Two electrons in a prolate quantum dot

Two electrons in a trap with frequencies 3, 3 and 1 have the relative Hamiltonian H = p² + ¼[9(x² + y²) + z²] + λ/r on ℝ³, in oscillator units, with λ = 9. E₁ ≤ E₂ ≤ … are its singlet levels that are even in z, with angular momentum 0 about that axis.

Bounds, including ρ, are rounded outwards (lower ones down, upper ones up). Gaps come from the printed numbers.

At λ = 0, the levels (i + ½) + 3(j + 1), with i even and j = 0, 2, …, begin with 3.5 at (0, 0), 5.5 at (2, 0), 7.5 at (4, 0), 9.5 at (0, 2), 9.5 at (6, 0), 11.5 at (2, 2), 11.5 at (8, 0) and 13.5 at (4, 2). The tangent 9/r ≥ 13.5/2.64 − 4.5r²/2.64³ takes 0.97827 off each squared trap frequency, leaving modes 0.1474 and 2.8323. So E₁ ≥ 8.019 from 5.1136 + 0.5 × 0.1474 + 1 × 2.8323 and E₂ ≥ 8.314 from 5.1136 + 2.5 × 0.1474 + 1 × 2.8323.

Trial functions are rᵏ Y(l, m = 0) exp(−0.425r²), with θ the angle from the z axis and |l| ≤ k ≤ D. H sends rᵏ to [l(l + 1) − k(k + 1)]rᵏ⁻² + λrᵏ⁻¹ + (1.7k + 2.55)rᵏ + (1.5275 − 2 cos²θ)rᵏ⁺², and between l = 0, 2 and 4, cos²θ has diagonal 1/3, 11/21, 39/77 and couplings √(4/45) and √(16/245).

Levels rise with λ, and if Eₙ₊₁ ≥ ρ, a state with mean η < ρ and variance σ² proves Eₙ ≥ η − σ²/(ρ − η). So start from E₈ ≥ 13.5, and raise λ while the Ritz value of E₇ (D = 28) stays under that.
λ | Ritz values just below η | η − σ²/(ρ − η) | from here on
3.5 | 9.29, 10.98, 12.01, 12.81 | 13.4565 − (2.9×10⁻⁵)/(13.5 − 13.4565) | E₇ ≥ 13.455
5 | 8.63, 10.07, 11.63, 12.79 | 13.3699 − 0.00010/(13.455 − 13.3699) | E₆ ≥ 13.368
6 | 7.59, 9.15, 10.59, 12.07 | 13.26006 − (9.44×10⁻⁶)/(13.368 − 13.26006) | E₅ ≥ 13.259
8.5 | 8.64, 10.27, 11.81 | 13.1951 − (2.9×10⁻⁵)/(13.259 − 13.1951) | E₄ ≥ 13.194

At λ = 9, take ρ = 13.194. On the lowest three Ritz vectors, each negative eigenvalue μ of H − ρ against (H − ρ)² gives one of Lehmann's lower bounds ρ + 1/μ, from E₃ down. E₁'s gap is relative to its Coulomb shift 5.33.
D | functions | E₃ | E₂ | E₁ | σ² for E₁ | gap | time
4 | 9 | [10.33, 14.64] | [8.21, 12.04] | ≤ 9.276 | 1.9 | – | 10 ms
6 | 16 | [10.80, 13.35] | [8.80, 11.15] | ≤ 8.960 | 0.87 | – | 10 ms
8 | 25 | [10.87, 12.67] | [8.88, 10.72] | [5.95, 8.87] | 0.30 | 55% | 20 ms
12 | 49 | [11.31, 12.13] | [10.32, 10.49] | [8.8267, 8.8319] | 0.017 | 0.098% | 30 ms
16 | 81 | [11.947, 12.038] | [10.4680, 10.4730] | [8.83080, 8.83092] | 0.00046 | 0.0023% | 50 ms
24 | 169 | [12.03200, 12.03214] | [10.4723309, 10.4723338] | [8.830894576, 8.830894607] | 1.3×10⁻⁷ | 5.8×10⁻⁷% | 0.12 s
Neither 5.5 nor 8.314 could have served as Temple's ρ for E₁. E₁'s trial state has weights 0.2357, 0.4922, 0.2078, 0.0524, 0.0100, 0.0016, 0.0002 in l = 0, 2, 4, 6, 8, 10, 12, and under 0.0001 in each other l.